A donor in a prolate valley and a magnetic field

The masses along x, y and z are 1, 1 and 2. In effective atomic units H = ½(p_x + A_x)² + ½(p_y + A_y)² + 0.25p_z² − 1/r, with A = 0.025(−y, x, 0) for a field B = 0.05. Enclose E, the lowest level with L_z = m = 0 and even parity under z → −z, in the 3D continuum.

Bounds are rounded outwards (lower ones down, upper ones up). Gaps and percentages come from the printed numbers.

Without the attraction the spectrum starts at E₀ = 0.025, the lowest Landau level.

Lowering every inverse mass to 0.5 and dropping the harmonic term leaves a Coulomb level with n = 1, so E ≥ −1/(2·0.5·1²) ≥ −1.0000. The kinetic energy contains 0.25(p_x² + p_y² + p_z²) and 0.25(p_x² + p_y²). Each can take part of the charge, as a Coulomb problem in 3 and 2 dimensions with n ≥ 1 and 1/2. Shares in the ratio 0.5 : 0.125 give E ≥ −1/1.25 ≥ −0.8000. From above, the trial function e^(−λr) with nℓ = 1s has ⟨H⟩ = (5/12)λ² − λ + 0.000625/λ², and λ = 1.2 gives E ≤ −0.5995.

To prove E ≥ ε, show that H − ε has no negative eigenvalue. For a share t of the kinetic energy, write H − ε = [t(p² + λ²)/2 − 1/r] + W. The bracket is diagonal in the Sturmians, which are Coulomb functions with the common exponent λ and ⟨1/r⟩ = 1. Its entries are tλn − 1, with n = radial nodes + ℓ + 1, so only the first few are negative. W is a sum of squares ‖Xψ‖². Projecting each Xψ on a few Sturmians can only lower it, and leaves a finite matrix (Bazley–Fox).

Take t = 0.5, λ = 1.65 and ε = −0.6682, so that W = 0.25|p_x − ip_y − 0.025i(x − iy)|² + 0.00015625(x² + y²) + 0.000075 in this sector, where |X|² means X†X. Drop the last term, which is positive. Let c₁ to c₈ be ψ's coefficients on (nℓ) = 1s, 2s, 3s, 3d, 4s, 4d, 5s, 5d. The bracket is nonnegative on all others, and on these it gives
  −0.175c₁² + 0.65c₂² + 1.475c₃² + 1.475c₄² + 2.3c₅² + 2.3c₆² + 3.125c₇² + 3.125c₈².
Projected on n ≤ 3, the term in |p_x − ip_y − 0.025i(x − iy)|² adds
  0.2400(c₁ + 0.5079c₂ − 0.5858c₃ + 0.8404c₄ − 0.3597c₅ + 0.3502c₆ + 0.007058c₇ − 0.005906c₈)²
  + 0.2534(c₂ + 0.07426c₃ − 0.03054c₄ − 0.7883c₅ + 0.7680c₆ + 0.01508c₇ − 0.01261c₈)².
The term in x² + y² adds
  6.957e-5(c₁ − (3√2/2)c₂ + √3 c₃ − (√6/2)c₄ − (1/2)c₅ + (1/2)c₆)²
  + 1.739e-4(c₂ − √6 c₃ + (2√3/5)c₄ + (3√2/2)c₅ − (9√2/10)c₆ − (√10/5)c₇ + (√7/5)c₈)².
The sum has the diagonal 0.0651, 0.966, 1.56, 1.64, 2.49, 2.48, 3.13, 3.13. Eliminating c₈ down to c₁ gives the pivots 3.13, 3.13, 2.48, 2.48, 1.64, 1.55, 0.917, 0.016. With no negative pivots, E ≥ −0.6682.

Now every square is projected on n ≤ N + 1 and ℓ ≤ max ℓ + 1. The upper bound is Rayleigh–Ritz's on n ≤ N, with its own λ, and both are checked in interval arithmetic.
N | max ℓ | functions | λ | t | lower | upper | gap/binding | seconds, given λ
1 | 0 | 1 | 1.7 | 0.47 | −0.679 | −0.599 | 0.12 | 0.03
2 | 1 | 2 | 1.6 | 0.49 | −0.651 | −0.599 | 0.081 | 0.03
3 | 2 | 4 | 1.6 | 0.49 | −0.633 | −0.6183 | 0.023 | 0.03
5 | 4 | 9 | 1.6 | 0.49 | −0.6245 | −0.61996 | 0.0070 | 0.03
7 | 6 | 16 | 1.6 | 0.49 | −0.6222 | −0.62017 | 0.0031 | 0.04
10 | 9 | 30 | 1.6 | 0.49 | −0.62101 | −0.620215 | 0.0012 | 0.04
14 | 13 | 56 | 1.6 | 0.49 | −0.62056 | −0.620229 | 5.1e-4 | 0.05
20 | 17 | 108 | 1.6 | 0.49 | −0.62036 | −0.620232 | 2.0e-4 | 0.07
28 | 21 | 198 | 1.6 | 0.49 | −0.620281 | −0.6202334 | 7.4e-5 | 0.08
40 | 27 | 378 | 1.6 | 0.49 | −0.620251 | −0.6202335 | 2.7e-5 | 0.2
55 | 35 | 684 | 1.6 | 0.49 | −0.6202404 | −0.6202335 | 1.1e-5 | 0.7
The binding energy obeys 0.6452335 ≤ E₀ − E ≤ 0.6452404, and relative gaps use its lower end. The earlier lower bounds fall short of the best upper one by 59% (heaviest mass), 28% (split charge) and 7.4% (the worked projection).

At N = 28 and ε = −0.620281, W = 0.255|p_x − ip_y − 0.025i(x − iy)|² + 0.000153125(x² + y²) + 0.005p_z² + 0.005831. Without the term in |p_x − ip_y − 0.025i(x − iy)|², the bound is −1.01; without x² + y², the bound is −0.62052; without p_z², the bound is −0.6240.

Keeping only the lowest angular momenta, at N = 28 and the same λ, with t searched afresh:
max ℓ | its weight in ψ at N = 55 (uncertified) | lower | upper
0 | 0.9824 | −0.6264 | −0.599
2 | 0.0173 | −0.62040 | −0.61967
4 | 2.9e-4 | −0.620284 | −0.620219
6 | 5.1e-6 | −0.620281 | −0.6202331
8 | 9.9e-8 | −0.620281 | −0.6202334

The best Ritz function's moments (uncertified), with the first trial's in brackets, are ⟨1/r⟩ ≈ 1.24 (1.20), ⟨x² + y²⟩ ≈ 1.53 (1.39), ⟨z²⟩ ≈ 0.450 (0.694), ⟨p_x² + p_y²⟩ ≈ 0.882 (0.960) and ⟨p_z²⟩ ≈ 0.723 (0.480).

Other levels, bounded the same way:
sector | level | lower | upper | level − E ≥ | ≤
m = 0, odd in z | 1 | −0.18339 | −0.18338 | 0.43684 | 0.43687
m = −1, even in z | 1 | −0.16073 | −0.16071 | 0.45950 | 0.45954
m = −1, odd in z | 1 | −0.08546 | −0.08545 | 0.53477 | 0.53480

The sector's lowest level of H + gp_z² is concave in g, and its slope is the mean ⟨p_z²⟩. So the chords between lower bounds at ±g and E ≤ −0.6202335 enclose that mean.
g | lower at g | lower at −g | mean ≥ | ≤
0.07 | −0.5761150 | −0.6804133 | 0.63 | 0.86
0.007 | −0.6152532 | −0.6253820 | 0.711 | 0.736
0.0008 | −0.6196628 | −0.6208200 | 0.713 | 0.734